Saturation field of competing exchange on the line graph of the prismatic pentagonal lattice, J = (0.8, 1, 1, 1, −3)

Spins 1/2 sit on the infinite line graph of the prismatic pentagonal lattice (a site on each of its bonds, with two sites joined if those bonds meet). Its 2D cell has five sites (A, B1, B2, C1, C2), and C1(−1,1) is C1 shifted by (−1,1) cells. Each cell's twelve bonds form five symmetry classes:
class 1, J₁ = 0.8: B1–C1(−1,1), B1–C2(0,1), B2–C1, B2–C2 (making chains)
class 2, J₂ = 1: C1–C2, C1–C2(1,0) (making chains)
class 3, J₃ = 1: A–B1, A–B1(−1,0), A–B2, A–B2(−1,0) (making one-dimensional strands)
class 4, J₄ = 1: B1–B2 (making dimers)
class 5, J₅ = −3: A–A(1,0) (making chains)
H = Σ J Sᵢ·Sⱼ − h Σ Sᶻᵢ counts each bond once, with ħ = 1. Bound h*, the least h at which the fully polarized state is a ground state.

Bounds are rounded outwards (lower ones down, upper ones up). Gaps come from the printed bounds.

Let p₁, p₂, p₃, p₄, p₅ average the singlet projector Π = 1/4 − S·S by class, and n average ν = 1/2 − Sᶻ. A cell's energy exceeds the polarized state's by −3.2 p₁ − 2p₂ − 4p₃ − p₄ + 3p₅ + 5hn. Since 0 ≤ Πᵢⱼ ≤ νᵢ + νⱼ, and the antiferromagnetic couplings sum to 4 at A, 4.6 at B1 and 3.6 at C1, h* ≤ 4.6.

Give a magnon, or one flipped spin, the amplitudes u = 4, −3, −3, 1, 1 on A, B1, B2, C1, C2 in every cell. A bond's Π is then (Δu)²/2, and by class Σ(Δu)² is 4 × 4² = 64, 0, 4 × 7² = 196, 0 and 0. So h* ≥ (0.8 × 64 + 196)/(2 × 36) = 103/30 > 3.433.

This optimized state lies below the polarized one for h under its entry, by interval arithmetic.
state | h* ≥
one magnon, with Bloch phases (0°, 0°) per cell | 3.435
A search for compact bound states of two, three or four magnons found none that beats one magnon.

Spread the coefficients of −3.2 p₁ − 2p₂ − 4p₃ − p₄ + 3p₅ + 5hn over a cluster to make an operator W, perhaps with added terms whose weights cancel over equivalent places. If W ≥ 0, then summing its symmetry copies shows that no state lies below the polarized one, so h* ≤ h. Here is one of 12 clusters tried with tuned weights, the best trade-off of bound and simplicity in its size range:
I, a tetrahedron with four of its ten neighbours: A, B1, B2, A(1,0), C1, C2, C2(0,1), C1(−1,1)
The table has the best h at which a search by Newton's method certified each, to 0.001, with the number of free weights in brackets.
cluster | sites | equal weights | tuned weights | added pair terms | added three-site terms | gap relative to 3.435 | seconds
I | 8 | 3.436 | none free | none free | none free | 0.029% | 0.5

At h = 3.44, number the sites of I from 1 to 8 and share out these weights evenly:
Π, class 1, total −3.2: −3.2 over 2–7, 2–8, 3–5, 3–6
Π, class 2, total −2: −2 over 5–6, 7–8
Π, class 3, total −4: −4 over 1–2, 1–3, 2–4, 3–4
Π, class 4, total −1: −1 over 2–3
Π, class 5, total 3: 3 over 1–4
ν, A sites, total 3.44: 3.44 over 1, 4
ν, B sites, total 6.88: 6.88 over 2, 3
ν, C sites, total 6.88: 6.88 over 5, 6, 7, 8
With 1 to 6 flipped spins, W's lowest levels are 0.0028, 0.38, 0.90, 1.7, 4.0, 6.2, and no other sector of flipped spins goes below the least of them. Interval Cholesky factorization proves W ≥ 0.0027 outside the polarized state, where it vanishes, so h* ≤ 3.44. The table's 3.436 comes from a separate certificate at that h, with equal weights.

The best upper bound is the table's entry for I with equal weights, whose certificate isn't printed. So 3.435 ≤ h* ≤ 3.436. The two sides are only 0.001 apart.